Weighted clusters for the spin-1/2 XXZ model on the line graph of the tungsten carbide net, J = (1, 1, 1), Δ = 3

Spins 1/2 sit on the infinite line graph of the tungsten carbide net (a site on each of its bonds, with two sites joined if those bonds meet). Its 3D cell has six sites (A1 to A6), and A2(0,0,1) is A2 shifted by (0,0,1) cells. Each cell's 30 bonds form three symmetry classes:
class 1, J₁ = 1: A1–A2, A1–A2(0,0,1), A3–A5, A3–A5(0,0,−1), A4–A6, A4–A6(0,0,−1) (making chains)
class 2, J₂ = 1: A1–A3, A1–A3(1,0,1), A1–A4, A1–A4(1,1,1), A2–A5, A2–A5(1,0,−1), A2–A6, A2–A6(1,1,−1), A3–A6, A3–A6(0,1,−1), A4–A5, A4–A5(0,−1,−1) (making a connected net)
class 3, J₃ = 1: A1–A5, A1–A5(1,0,0), A1–A6, A1–A6(1,1,0), A2–A3, A2–A3(1,0,0), A2–A4, A2–A4(1,1,0), A3–A4, A3–A4(0,1,0), A5–A6, A5–A6(0,1,0) (making sheets)
H = Σ J (SˣᵢSˣⱼ + SʸᵢSʸⱼ + Δ SᶻᵢSᶻⱼ) counts each bond once, with Δ = 3 and ħ = 1. Bound the ground-state energy per site, e.

Bounds are rounded outwards (lower ones down, upper ones up), and a tiny safety margin can shift even round values. Gaps and percentages come from the printed numbers.

Let t₁, t₂, t₃ be the means of ⟨SˣSˣ + SʸSʸ⟩ over each class and z₁, z₂, z₃ those of ⟨SᶻSᶻ⟩ over each class. Then e = t₁ + 2t₂ + 2t₃ + 3z₁ + 6z₂ + 6z₃. One bond splits by its total Sᶻ, with levels −1.25, −0.25, 0.75. Term by term, e ≥ −5 × 1.25 = −6.2500.

Any state bounds e from above. These repeat a unit along the given cell vectors, perhaps with commuting or disjoint gates on top, so that interval arithmetic can evaluate them on the infinite lattice.
optimized unit | repeated by | e ≤
six unentangled spins | (1,0,0) (0,1,0) (0,0,1) | −0.75 + 10⁻⁶
six spins with 30 commuting gates exp(−iθSᶻSᶻ), one a bond, in local axes | (1,0,0) (0,1,0) (0,0,1) | −0.8813
one 12-site cluster | (1,0,0) (0,1,0) (0,0,2) | −0.8707
one 12-site cluster joined by three 4-site gates | (1,0,0) (0,1,0) (0,0,2) | −0.8851

For Anderson's cluster bound, spread one cell's total couplings, 6 for t₁, 12 for t₂, 12 for t₃, 18 for z₁, 36 for z₂ and 36 for z₃, over the matching terms in a cluster, to make an operator W. Averaged over its symmetry copies, ⟨W⟩ = 6e in the ground state, so e ≥ λ/6 for its lowest eigenvalue λ. The weights can be tuned, and other terms added with weights that cancel over equivalent places, since neither changes that average. These are six of 50 clusters tried with tuned weights, each the best trade-off of bound and simplicity in its size range, except V, picked as a weaker contrast:
I, A1 with four of its ten neighbours: A1, A5, A6, A3, A4
II, a 6-site simplex: A1, A2, A3, A4, A5, A6
III, a 5-site simplex with four of its 26 neighbours: A1, A3, A4, A5, A6, A2, A2(0,0,1), A3(1,0,1), A4(1,1,1)
IV, A1 with its ten neighbours: A1, A2, A2(0,0,1), A5, A6, A5(1,0,0), A6(1,1,0), A3, A4, A3(1,0,1), A4(1,1,1)
V, a class-3 triangle with six of its 18 neighbours and three further sites: A1, A5, A6, A2, A3, A4, A2(0,0,1), A3(0,0,1), A4(0,0,1), A1(0,0,1), A5(0,0,1), A6(0,0,1)
VI, a 5-site simplex with eight of its 26 neighbours and one further site: A1, A3, A4, A5, A6, A2, A2(0,0,1), A5(1,0,0), A6(1,1,0), A3(1,0,1), A4(1,1,1), A1(0,0,−1), A3(0,0,1), A4(0,0,1)

The table has certified lower bounds on e, with the number of free weights in brackets. The gap is from a row's best bound to the best trial state's energy, relative to that energy's magnitude, 0.8851.
cluster | sites | bonds by class | equal weights | tuned weights | added pair terms | added four-site terms | gap | seconds
I | 5 | 2+4+4 | −1.2501 | −1.2501 (6) | none free | −1.2501 (12) | 41% | 0.1
II | 6 | 3+6+6 | −1.2501 | none free | none free | none free | 41% | 0.2
III | 9 | 4+8+9 | −1.4188 | −1.1974 (20) | −1.1974 (22) | not run | 35% | 0.9
IV | 11 | 6+12+12 | −1.1302 | −1.0264 (12) | none free | not run | 16% | 1
V | 12 | 9+12+12 | −1.4743 | −1.2501 (4) | none free | −1.2501 (14) | 41% | 2
VI | 14 | 9+12+15 | −1.5003 | −1.0264 (38) | −1.0264 (72) | not run | 16% | 63
On IV, tuned weights close 42% of the gap from −1.1302 and added pair terms none. The 11 sites of IV beat the 12 of V by 0.2237.

Number the sites of IV from 1 to 11. Each row's terms share its weight evenly.
for | terms | equal weight | mean in a ground state of that W | tuned weight
t₁ | 1–2, 1–3 | 2 | −0.025 | 3.987
t₁ | 4–8, 5–9, 6–10, 7–11 | 4 | −0.112 | 2.013
t₂ | 1–8, 1–9, 1–10, 1–11 | 4 | −0.068 | 7.974
t₂ | 2–4, 2–5, 3–6, 3–7 | 4 | −0.125 | 2.013
t₂ | 4–9, 5–8, 6–11, 7–10 | 4 | −0.092 | 2.013
t₃ | 1–4, 1–5, 1–6, 1–7 | 4 | −0.041 | 7.973
t₃ | 2–8, 2–9, 3–10, 3–11 | 4 | −0.099 | 2.013
t₃ | 4–5, 6–7 | 2 | −0.087 | 1.007
t₃ | 8–9, 10–11 | 2 | −0.057 | 1.007
z₁ | 1–2, 1–3 | 6 | −0.022 | 9.591
z₁ | 4–8, 5–9, 6–10, 7–11 | 12 | −0.056 | 8.409
z₂ | 1–8, 1–9, 1–10, 1–11 | 12 | −0.060 | 19.182
z₂ | 2–4, 2–5, 3–6, 3–7 | 12 | −0.062 | 8.409
z₂ | 4–9, 5–8, 6–11, 7–10 | 12 | −0.046 | 8.409
z₃ | 1–4, 1–5, 1–6, 1–7 | 12 | −0.036 | 19.181
z₃ | 2–8, 2–9, 3–10, 3–11 | 12 | −0.050 | 8.409
z₃ | 4–5, 6–7 | 6 | −0.044 | 4.205
z₃ | 8–9, 10–11 | 6 | −0.029 | 4.205
Equal weights let z₃ be −0.050 on 2–8 but −0.029 on the equivalent 8–9. Tuning gives these two terms the weights 2.102 and 2.103, and both means become −0.043 in a mixture of the tuned W's lowest states. For total Sᶻ = 1/2, 3/2, 5/2, 7/2, 9/2, W's lowest levels are −6.1589, −6.1588, −6.1396, −4.0769, −2.0024, and no other sector goes below the least of them. With these rounded weights, interval Cholesky factorization proves W ≥ −6.1589, so e ≥ −1.0265. The table's −1.0264 comes from a separate certificate, with the weights tuned to seven decimals.

The best lower bound is the table's entry for IV with tuned weights, whose certificate isn't printed. So −1.0264 ≤ e ≤ −0.8851, which is 0.1351 to 0.2764 below the unentangled state's −0.75.
uncertified mean | optimum of cluster IV | best trial state | difference × coefficient in e
t₁ | −0.0716 | −0.0914 | −0.0198
t₂ | −0.0714 | −0.0168 | 0.1092
t₃ | −0.0727 | −0.0449 | 0.0556
z₁ | −0.0442 | −0.1241 | −0.2397
z₂ | −0.0440 | −0.0026 | 0.2484
z₃ | −0.0450 | −0.0471 | −0.0126
The last column adds up to 0.1411, which differs from cluster IV's gap of 0.1413 owing to rounding.

Retuning cluster IV, without added terms, at other values of Δ gives these bounds, beside some of its uncertified means:
Δ | e ≥ | z₁ | z₂ | z₃
0 | −0.4146 | −0.03 | −0.03 | −0.03
1 | −0.6001 | −0.04 | −0.04 | −0.04
2 | −0.8080 | −0.04 | −0.04 | −0.04
4 | −1.2515 | −0.05 | −0.04 | −0.05
5 | −1.4811 | −0.05 | −0.05 | −0.05
7 | −1.9494 | −0.04 | −0.04 | −0.05
Used as a trial state at another Δ, the original ground state has energy e + (z₁ + 2z₂ + 2z₃)(Δ − 3), which can't be below that row's bound. Since e ≤ −0.8851, Δ = 7 gives z₁ + 2z₂ + 2z₃ ≥ (−1.9494 + 0.8851)/4 ≥ −0.267 and Δ = 0 gives z₁ + 2z₂ + 2z₃ ≤ (−0.4146 + 0.8851)/(−3) ≤ −0.156.